Raising a lower bound one Pauli string at a time: 10 electrons in 8 orbitals of 1,2,4-triazole with its N4–H8 bond stretched to 1.20 Å

1,2,4-triazole (C₂H₃N₃, SMILES c1nc[nH]n1, with its heavy atoms numbered from the left), with its N4–H8 bond stretched from 1.01 to 1.20 Å. Bond lengths in Å: N2–C3 1.31; C3–N4 1.35; N4–N5 1.34. We keep 10 electrons in 8 localized RHF/6-31G* orbitals, and freeze the other 26. Filled in the mean field: 1 = σ(N4–N5), 2 = σ(N4–H8), 3 = sp(N5), 4 = π(C3–N4), 5 = π(N2–C3). Empty: 6 = π*(N2–C3–N4), 7 = σ*(N4–H8), 8 = σ*(N4–N5).

We keep only the states in which each of the orbital pairs (1, 8), (2, 7) and (5, 6) holds one up and one down electron. Orbitals 3 and 4 stay full. Each electron is then a qubit, which is 0 in the first orbital of its pair and 1 in the second. Qubits 1, 2 and 3 are the pairs' up electrons, and 4, 5 and 6 their down electrons. Leaving out states can only raise the energy, so a lower bound for these qubits is not one for the whole active space. In Pauli strings, with rounded coefficients in millihartree and without its constant or any very small terms, H is defined as the average of this sum and its image under the exchange of qubits 1 ↔ 4, 2 ↔ 5 and 3 ↔ 6:
11 X1 − 1148 Z1 − 12 X2 − 744 Z2 − 70 X3 − 459 Z3 + 84 X1X2 + 9 X1Z2 − 2 Y1Y2 + 4 Z1X2 + 2 Z1Z2 − 30 X1X3 − 30 X1Z3 + 185 X1X4 + 35 X1Z4 + 19 Z1Z4 + 108 X1X5 + 12 X1Z5 − 34 X1X6 − 37 X1Z6 − 2 Z1X6 − 15 X2X3 − 27 X2Z3 − 4 Z2X3 − 5 Z2Z3 + 171 X2X5 + 71 X2Z5 + 21 Z2Z5 − 18 X2X6 − 35 X2Z6 − 6 Z2X6 − 8 Z2Z6 + 98 X3X6 + 83 X3Z6 + 30 Z3Z6

E₀ is the lowest eigenvalue of this H. Its energy is linear in the moments, the expectation values of Pauli strings. As H is real, we can take the state to be real, so that strings with an odd number of Y's have moment zero. We also average the state over the exchange, so that a string and its image have the same moment. Minimizing ⟨H⟩ over all values of the moments that meet a chosen set of necessary conditions is a semidefinite program, and gives a lower bound (the moment or sum-of-squares hierarchy, or bootstrap).

The conditions that we impose are:
- Box bounds: every moment is within ±1.
- The square O†O has ⟨O†O⟩ ≥ 0 for every real combination O of the operators in a chosen basis, so that their moment matrix ⟨A†B⟩ is positive semidefinite. The basis can hold 1 and any string on one or two qubits, times i if it has an odd number of Y's. Products follow from X² = Y² = Z² = 1, XY = iZ, YZ = iX and ZX = iY. A moment enters the program when it first appears in H or in a condition, so a larger basis can bring new unknowns. So we test a candidate on the known part of its matrix, leaving out the operators whose products with it are new moments.

This H is small enough to diagonalize, so we do that first. To make a trial state, we take the main kets of the exact lowest state, and optimize and round their amplitudes. This trial state, which we don't normalize, gives an upper bound. Its kets give the qubits in order, with Z = 1 on 0 and Z = −1 on 1.
ψ = 100|000000⟩ − 11|010010⟩ − 10|001001⟩ − 8|100100⟩ − 2|001000⟩ − 2|010100⟩ − 2|100010⟩ − 2|000001⟩ − |110000⟩ + |001100⟩ − |000110⟩ + |110110⟩ + |100001⟩ + |101101⟩ + |011011⟩
Its energy is U ≈ −2339.349, and its correlation energy, counted from its first ket, is 47. By the gap we mean U minus the lower bound, and by a gain or loss a rise or fall of the lower bound. We also use E₀ to judge our progress and decide when to stop.

We start with these operators in the basis:
Basis: 1, X1, Z1, X2, Z2, X3, Z3, X4, Z4, X5, Z5, X6, Z6
The bound is then −2788.

At each step we look for single operators or small groups that would rule out the current minimizer, and shortlist them, mainly by cheap estimates that use ψ. We try each candidate by solving again, and keep the one that raises the bound most per operator. Those that we show or work through are picked afterwards: the winner, and a sample that favours large gains and violations. Choices are made before rounding, and ties or very near ties are broken arbitrarily. Gains, losses and computed bounds follow from the rounded gaps, so a very small gain or loss shows as zero. Moments, matrix entries, weights and other diagnostics are each rounded from unrounded values, so they can disagree in the last digits, or show as zero when small. Numbers are computed in floating point unless they are called proved. Proved bounds are rounded outwards, and the windows between them come from the printed numbers, as do percentages. By the minimizer we mean the optimal moments, taken near their analytic centre if they aren't unique.

The dual solution is a certificate: it writes ⟨H⟩ as the bound plus nonnegative terms, such as weighted squares. A term's slack is its value in ψ, so the slacks add up to the gap and show where the bound, or ψ, falls short. In a tight certificate, an operator's square can therefore have a large weight only if the operator nearly annihilates ψ. A certificate's split into squares isn't unique, so squares that we quote in different places can come from different splits. If a square averages to −v at the minimizer, forcing it up to zero should raise the bound by about kv²/2, where k is its stiffness. A new operator often gains more than that, since it allows other squares too. One extra solve gives the stiffness of every square: 1/k = gᵀ(∇²Φ)⁻¹g, where g is the gradient of that average with respect to the independent moments, and Φ = −μ Σ log det is the interior-point solver's barrier, summed over the blocks and scalar inequalities, at the central path's point with μ = gap/200. These estimates can be a poor guide, so we leave them out of a step's table, or its set of worked examples, if that has an estimate far above the gap.

Step 1. The gap is 449. We try 34 candidates, and show 9.
Terms with most slack, taking at most one from each block: the square of X1 + X4 + 0.75 X2 + 0.75 X5 + … with weight 74 has 183.
The off-diagonal moments that lower the minimizer's energy most, relative to ψ, are ⟨X1X4⟩ = −1.00 (−0.16 in ψ; coefficient 185 in ⟨H⟩, counting every term with this moment), ⟨X2X5⟩ = −0.99 (−0.22 in ψ; coefficient 171 in ⟨H⟩) and ⟨X1X5⟩ = −1.00 (−0.04 in ψ; coefficient 108 in ⟨H⟩).
add | lowest eigenvector of the enlarged matrix | eigenvalue −v | eigenvector's square in ψ | k | kv²/2 | gain
iY1 | 0.8 X1 + 0.5 iY1 − 0.1 X2 + 0.1 X4 + … | −0.55 | 0.17 | 160 | 24 | 198
iY1, iY2 | 0.5 X1 + 0.5 iY1 − 0.5 iY2 − 0.5 X2 + … | −1.0 | 0.01 | 27 | 14 | 352
iY2 | 0.8 X2 + 0.5 iY2 − 0.1 X1 + 0.1 X4 + … | −0.55 | 0.17 | 150 | 23 | 178
iY4 | 0.8 X4 + 0.5 iY4 + 0.1 X1 + 0.1 X2 + … | −0.55 | 0.17 | 160 | 24 | 198
iY5 | 0.8 X5 + 0.5 iY5 + 0.1 X1 + 0.1 X2 + … | −0.55 | 0.17 | 150 | 23 | 178
iX1Y2 | 0.6 Z1 − 0.6 Z2 + 0.6 iX1Y2 + … | −1.0 | 0.35 | 15 | 8 | 29
iY1Z2 | 0.6 X1 − 0.6 X2 + 0.6 iY1Z2 + … | −1.0 | 0.35 | 15 | 8 | 169
X1X4 | 0.5 X1X4 − 0.3 Z1 − 0.3 Z4 + 0.7 + … | −0.48 | 0.17 | 10000 | 1152 | 164
iY2X5 | 0.8 Z2 + 0.5 iY2X5 − 0.1 Z1 − 0.1 + … | −0.55 | 0.14 | 5000 | 756 | 145
We keep iY1. To see why iY1 and X1 go together, note that iY1|000000⟩ = −X1|000000⟩. So this ket of ψ is annihilated by iY1 + X1. Its square averages to 0.028 in ψ, against 1.0 for iY1 alone. The new certificate has iY1 in the square of X1 + 0.98 iY1 + 0.17 X4 + 0.09 X5 + …, with weight 541.

Step 2. The gap is 250.9. We try 29 candidates, and show 8.
Terms with most slack: the square of X5 + 0.99 X2 + 0.27 X1 + 0.26 iY1 + … with weight 86 has 134.
(a) The minimizer has ⟨Y1Y2⟩ = 1 (0.03 in ψ; coefficient −2 in ⟨H⟩), ⟨Z1⟩ = 0.98, ⟨Z2⟩ = 1.00 and ⟨X1X2⟩ = 0.03. For O = iY1 − iY2 + 0.6 X1 − 0.6 X2,
⟨O†O⟩ = 2.72 − 2⟨Y1Y2⟩ − 1.2⟨Z1⟩ − 1.2⟨Z2⟩ − 0.72⟨X1X2⟩ = 2.72 − 2.00 − 1.18 − 1.20 − 0.02 = −1.68, against 0.32 in ψ.
Adding iY2 would give the enlarged matrix the lowest eigenvalue −0.80, whose eigenvector's square has stiffness 22, which suggests a gain of 7.0. It gains 154.3.
(b) The minimizer has ⟨Z1Z2⟩ = 0.98. For O = iZ1Y2 − 0.7 X1 + 0.7 X2,
⟨O†O⟩ = 1.98 − 1.4⟨Y1Y2⟩ − 1.4⟨Z1Z2⟩ − 0.98⟨X1X2⟩ = 1.98 − 1.40 − 1.37 − 0.03 = −0.82, against 0.61 in ψ.
Adding iZ1Y2 would give eigenvalue −0.79 and stiffness 22, so we expect 6.9. It gains 115.0.
Gains from other candidates: iY5 → 152.4; iX2Y5 → 143.7; X2Z5 → 146.3; Z2X5 → 146.3; iZ2Y6 → 84.9; Z3X6 → 88.1.
We keep iY2. Note that iY2|000000⟩ = −X2|000000⟩. So this ket of ψ is annihilated by iY2 + X2. Its square averages to 0.050 in ψ, against 1.0 for iY2 alone. The new certificate has iY2 in the square of X2 + 0.97 iY2 + 0.25 X5 + 0.11 Z2 + …, with weight 344.

In tables, O combines the new operators, and perhaps some already in the basis, so that its square has a negative average at the minimizer.

Step 3. The gap is 96.6. We try 29 candidates, and show 8.
Off the diagonal, the energy is lowered most by ⟨X3X6⟩ = −0.98 (−0.20 in ψ; coefficient 98 in ⟨H⟩), ⟨X3Z6⟩ = −0.22 (−0.04 in ψ; coefficient 83 in ⟨H⟩) and ⟨X2X5⟩ = −0.243 (−0.216 in ψ; coefficient 171 in ⟨H⟩).
The minimizer has ⟨X3X6⟩ = −0.98 (−0.20 in ψ; coefficient 98 in ⟨H⟩) and ⟨Z3⟩ = 0.99. For O = X3 + 0.7 iY3 + 0.7 X6,
⟨O†O⟩ = 1.98 − 1.4⟨Z3⟩ + 1.4⟨X3X6⟩ = 1.98 − 1.39 − 1.37 = −0.78, against 0.33 in ψ.
Adding iY3 would bring in the new moments ⟨Y1Y3⟩ and ⟨Y2Y3⟩, and give eigenvalue −0.43 and stiffness 1700, so we expect 157, except that a gain can't exceed the gap. It gains 89.2.
Other candidates:
add | O | ⟨O†O⟩ | in ψ | gain
iY6 | X6 + 0.7 X3 + 0.7 iY6 | −0.78 | 0.33 | 89.2
iZ1Y3 | X3 + 0.7 X6 + 0.7 iZ1Y3 | −0.73 | 0.35 | 69.1
iZ2Y3 | X3 + 0.7 X6 + 0.7 iZ2Y3 | −0.69 | 0.37 | 60.5
X2X6, iY2X6 | X2 + iY2 + X2X6 + iY2X6 | −0.88 | 0.10 | 0.4
X3X6 | Z3 − X3X6 − 1.4 | −1.6 | 0.67 | 81.7
iX3Y6 | Z6 − 0.7 Z1 + 0.7 iX3Y6 | −0.78 | 0.35 | 81.5
iY3X6 | Z3 − 0.7 Z4 + 0.7 iY3X6 | −0.78 | 0.35 | 81.5
We keep iY3. Note that iY3|000000⟩ = −X3|000000⟩. So this ket of ψ is annihilated by iY3 + X3. Its square averages to 0.042 in ψ, against 1.0 for iY3 alone. The new certificate has iY3 in the square of X3 + 0.97 iY3 + 0.26 X6 − 0.31 + …, with weight 184.

Step 4. The gap is 7.35. We try 29 candidates, and show 8.
Terms with most slack: the square of X3 − 0.99 X2 + 0.96 iY3 − 0.94 iY2 + … with weight 80 has 3.2.
(a) The minimizer has ⟨Z2Z6⟩ = 0.999 (0.95 in ψ) and ⟨X2X5⟩ = −0.24. For O = Z3 − Z5 − 0.2 iX2Y5,
⟨O†O⟩ = 2.04 − 2⟨Z2Z6⟩ + 0.4⟨X2X5⟩ = 2.040 − 1.998 − 0.096 = −0.054, against 0.044 in ψ.
Adding iX2Y5 would bring in the new moments ⟨Y2Y5⟩, ⟨Y1X2Y5⟩ and ⟨X2Y3Y5⟩, and give eigenvalue −0.039 and stiffness 240, so we expect 0.18. It gains 0.27.
(b) The minimizer has ⟨Z3Z6⟩ = 0.85 (1.00 in ψ), ⟨X3X6⟩ = −0.27 (−0.20 in ψ; coefficient 98 in ⟨H⟩) and ⟨Z3⟩ = 0.963. For O = Z3 + Z6 − 0.5 X3X6 − 2,
⟨O†O⟩ = 6.25 + 2⟨Z3Z6⟩ − 8⟨Z3⟩ + 2⟨X3X6⟩ = 6.25 + 1.70 − 7.70 − 0.54 = −0.29, against 0.018 in ψ.
Adding X3X6 would bring in 4 new moments, and give eigenvalue −0.045 and stiffness 3900, so we expect 3.9. It gains 3.09.
Gains from other candidates: iZ2Y3 → 0.18; Z2Z3 → 0.18; X2X5 → 2.24; X2Z5 → 2.19; X3Z6 → 3.08; Z3Z6 → 1.51.
We keep X3X6.

Step 5. The gap is 4.26. We try 30 candidates, and show 10.
(a) The minimizer has ⟨Z1Z5⟩ = 0.997 (0.963 in ψ) and ⟨X2X5⟩ = −0.24. For O = Z2 − Z4 + 0.2 iY2X5,
⟨O†O⟩ = 2.04 − 2⟨Z1Z5⟩ + 0.4⟨X2X5⟩ = 2.040 − 1.994 − 0.096 = −0.050, against 0.027 in ψ.
Adding iY2X5 would bring in the new moments ⟨Y2Y5⟩, ⟨Y1Y2X5⟩ and ⟨Y2Y3X5⟩, and give eigenvalue −0.031 and stiffness 130, so we expect 0.06. It gains 0.08. The new minimizer satisfies this square mainly by moving ⟨Z1Z5⟩ from 0.997 to 0.964.
(b) The minimizer has ⟨Z2Z5⟩ = 0.88 (1.00 in ψ) and ⟨Z2⟩ = 0.968. For O = Z2 + Z5 − 0.5 X2X5 − 2,
⟨O†O⟩ = 6.25 + 2⟨Z2Z5⟩ − 8⟨Z2⟩ + 2⟨X2X5⟩ = 6.25 + 1.76 − 7.74 − 0.48 = −0.21, against 0.013 in ψ.
Adding X2X5 would bring in 5 new moments, and give eigenvalue −0.037 and stiffness 7900, so we expect 5.4, except that a gain can't exceed the gap. It gains 1.71.
Gains from other candidates: X1Z2 and iY1Z2 → 0.12; Z1Z2 → 0.08; Z1Z3 → 0.02; Z1Z6 → 0.02; X2Z5 → 1.70; X2Z5 and iY2Z5 → 1.74; Z2Z5 → 0.89; Z3Z4 → 0.02.
We keep X2X5.

Step 6. The gap is 2.550. We try 29 candidates, and show 8.
Terms with most slack: the square of X1 + 0.96 iY1 + 0.61 X2 − 0.61 + … with weight 89 has 1.1.
(a) The minimizer has ⟨X2X3X5X6⟩ = 1.00 (0.04 in ψ; coefficient 0 in ⟨H⟩) and ⟨Z3⟩ = 0.98. For O = X3X6 − 0.7 X2X5 + 0.7 iX3Y6,
⟨O†O⟩ = 1.98 − 1.4⟨X2X3X5X6⟩ − 1.4⟨Z3⟩ = 1.98 − 1.40 − 1.37 = −0.79, against 0.55 in ψ.
Adding iX3Y6 would bring in the new moments ⟨Y3Y6⟩, ⟨Y1X3Y6⟩ and ⟨Y2X3Y6⟩, and give eigenvalue −0.42 and stiffness 6.5, so we expect 0.57. It gains 0.445.
(b) The minimizer has ⟨Z1Z4⟩ = 0.937 (1.00 in ψ), ⟨Z1⟩ = 0.984 and ⟨X1X4⟩ = −0.17. For O = Z1 + Z4 − 0.3 X1X4 − 2,
⟨O†O⟩ = 6.09 + 2⟨Z1Z4⟩ − 8⟨Z1⟩ + 1.2⟨X1X4⟩ = 6.090 + 1.874 − 7.872 − 0.204 = −0.112, against 0.007 in ψ.
Adding X1X4 would bring in 6 new moments, and give eigenvalue −0.018 and stiffness 21000, so we expect 3.4, except that a gain can't exceed the gap. It gains 0.942.
Gains from other candidates: X1Z4 → 0.936; Z2X3, X3Z5 and Z3X6 → 0.412; Z3X5 → 0.411; iZ3Y5 → 0.203; iY3X6 → 0.429; Z5X6 → 0.404.
We keep X1X4.

Step 7. The gap is 1.608. We try 30 candidates, and show 10.
(a) The minimizer has ⟨X2Z3X5⟩ = −0.01 (−0.21 in ψ; coefficient 0 in ⟨H⟩), ⟨Z2⟩ = 0.97, ⟨Z3⟩ = 0.98 and ⟨X2X5⟩ = −0.22. For O = X2 + X5 + 0.9 iY2 − 0.9 X5Z6,
⟨O†O⟩ = 3.62 + 2⟨X2X5⟩ − 1.8⟨Z2⟩ − 1.8⟨X2Z3X5⟩ − 1.8⟨Z3⟩ = 3.62 − 0.44 − 1.75 + 0.02 − 1.76 = −0.31, against 0.052 in ψ.
Adding X5Z6 would bring in 8 new moments, and give eigenvalue −0.088 and stiffness 370, so we expect 1.4. It gains 0.387.
(b) The minimizer has ⟨X2X3X5X6⟩ = 1.00 (0.04 in ψ; coefficient 0 in ⟨H⟩). For O = X2X5 + 0.7 iY2X5 − 0.7 X3X6,
⟨O†O⟩ = 1.98 − 1.4⟨Z2⟩ − 1.4⟨X2X3X5X6⟩ = 1.98 − 1.36 − 1.40 = −0.78, against 0.56 in ψ.
Adding iY2X5 would bring in the new moments ⟨Y2Y5⟩, ⟨Y1Y2X5⟩ and ⟨Y2Y3X5⟩, and give eigenvalue −0.47 and stiffness 4.1, so we expect 0.45. It gains 0.480.
Gains from other candidates: X1Z5 and X4Z5 → 0.037; iX2Y5 → 0.473; iY2Z6 → 0.380; X3Z5 and Z5X6 → 0.385; Z3X5 → 0.384; iX3Y6 → 0.418; iY3X6 → 0.403; Z5X6 → 0.378.
We keep iY2X5. The new certificate has iY2X5 in the square of X2 + 0.98 iY2 + 0.22 X5 + 0.11 iY2X5 + …, with weight 159.

Step 8. The gap is 1.128. We try 29 candidates, and show 9.
add | eigenvector | −v | in ψ | k | kv²/2 | gain
iY5 | 0.6 X2 + 0.6 X5 + 0.4 iY2 + 0.4 iY5 + … | −0.0023 | 0.0011 | 29000 | 0.077 | 0.062
Y1Y2 | 0.4 Z2 + 0.4 Z1 + 0.03 Y1Y2 − 0.8 + … | −0.00088 | 0.00088 | 13000 | 0.005 | 0.005
iY1Z2 | 0.7 iY1 + 0.6 X1 + 0.2 X2 − 0.1 iY1Z2 + … | −0.00065 | 0.00090 | 35000 | 0.007 | 0.031
iZ1Y2 | 0.8 iY2 + 0.6 X2 − 0.2 iZ1Y2 + 0.1 X5 + … | −0.0010 | 0.0012 | 16000 | 0.008 | 0.031
iX1Y4 | 0.6 X1X4 + 0.6 iX1Y4 + 0.3 Z2 + 0.3 Z5 + … | −0.014 | 0.010 | 11 | 0.001 | 0.004
X1Z4 | 0.8 X1 + 0.4 iY1 − 0.4 X1Z4 + 0.1 X4 + … | −0.00031 | 0.00094 | 550000 | 0.026 | 0.018
iY1X4 | 0.6 X1X4 + 0.6 iY1X4 + 0.3 Z5 + 0.3 Z2 + … | −0.014 | 0.010 | 11 | 0.001 | 0.005
iZ2Y5 | 0.7 X2 + 0.6 iY2 + 0.3 X5 + 0.2 iZ2Y5 + … | −0.00056 | 0.0011 | 59000 | 0.009 | 0.030
Z3Z4 | 0.7 Z3Z4 − 0.5 Z4 − 0.4 Z3 + 0.3 + … | −0.0087 | 0.0019 | 49 | 0.002 | 0.004
We keep iY5. Note that iY5|000000⟩ = −X5|000000⟩. So this ket of ψ is annihilated by iY5 + X5. Its square averages to 0.050 in ψ, against 1.0 for iY5 alone. The new certificate has iY5 in the square of X5 + 0.95 iY5 + 0.32 X2 − 0.15 + …, with weight 153.

Step 9. The gap is 1.066. We try 29 candidates, and show 9.
Terms with most slack: the square of X1 + 0.93 iY1 + 0.78 X2 + 0.71 X5 + … with weight 178 has 0.61.
add | eigenvector | −v | in ψ | k | kv²/2 | gain
iX1Y4 | 0.6 X1X4 + 0.5 iX1Y4 + 0.3 Z2 + 0.3 Z5 + … | −0.030 | 0.0058 | 11 | 0.005 | 0.005
X1Z4 | 0.8 X1 + 0.5 iY1 − 0.3 X1Z4 + 0.1 X4 + … | −0.00077 | 0.00058 | 510000 | 0.15 | 0.052
iY1X4 | 0.6 X1X4 + 0.5 iY1X4 + 0.3 Z5 + 0.3 Z2 + … | −0.030 | 0.0058 | 11 | 0.005 | 0.006
iX1Y5 | 0.6 Z3 − 0.5 Z1 − 0.04 iX1Y5 + 0.4 + … | −0.0016 | 0.0010 | 16000 | 0.020 | 0.060
iY1Z5 | 0.7 iY1 + 0.6 X1 + 0.3 X5 − 0.08 iY1Z5 + … | −0.00039 | 0.00073 | 76000 | 0.006 | 0.042
iY2Z5 | 0.7 iY2 + 0.5 X2 + 0.4 X5 − 0.3 iY2Z5 + … | −0.00043 | 0.00059 | 290000 | 0.027 | 0.049
Z2X5, iZ2Y5 | 0.5 iY5 − 0.5 iZ2Y5 − 0.5 Z2X5 + 0.5 X5 + … | −0.0013 | 0.00008 | 23000 | 0.019 | 0.074
Z2Z5 | 0.5 Z5 − 0.5 Z2Z5 + 0.5 Z2 − 0.5 + … | −0.0013 | 0.00007 | 23000 | 0.019 | 0.010
iY3X6 | 0.6 iY3X6 + 0.5 X3X6 − 0.3 Z5 − 0.3 Z2 + … | −0.024 | 0.0050 | 16 | 0.005 | 0.024
We keep iX1Y5.

With 9 operators added, the bound is −2340.355 and the gap is 1.006. We stop here, because little is left to gain in this way.

Putting every allowed operator into the basis would leave a gap of 0.757.

The sum-of-squares certificate for the conditions that we chose, rounded to rational numbers and verified in exact arithmetic, proves E₀ ≥ −2340.355. These are some of its main squares:
weight | operator | slack
539 | X1 + 0.98 iY1 + 0.16 X4 + 0.08 X5 + … | 0.34
234 | X5 + 0.94 iY5 + 0.4 X2 − 0.39 + … | 0.40
179 | X3 + 0.98 iY3 + 0.21 X6 − 0.26 + … | 0.14
70 | iY2 + 0.98 X2 − 0.31 iY2X5 + 0.61 + … | 0.07
14 | Z1 + 0.51 Z4 − 0.48 iY2X5 − 1.08 + … | 0.04
10 | Z3 + Z6 − 0.43 X3X6 − 2.05 + … | 0.02
Note that X1|000000⟩ = −iY1|000000⟩. So this ket of ψ is annihilated by X1 + iY1. Its square averages to 0.028 in ψ, against 1.0 for X1 alone.

With the trial state, we have proved −2340.355 ≤ E₀ ≤ −2339.349, a window of 1.006, or 2.1% of ψ's correlation energy. Our earlier diagonalization gave E₀ ≈ −2340.106, so the lower bound is off by 0.249 and the upper by 0.757.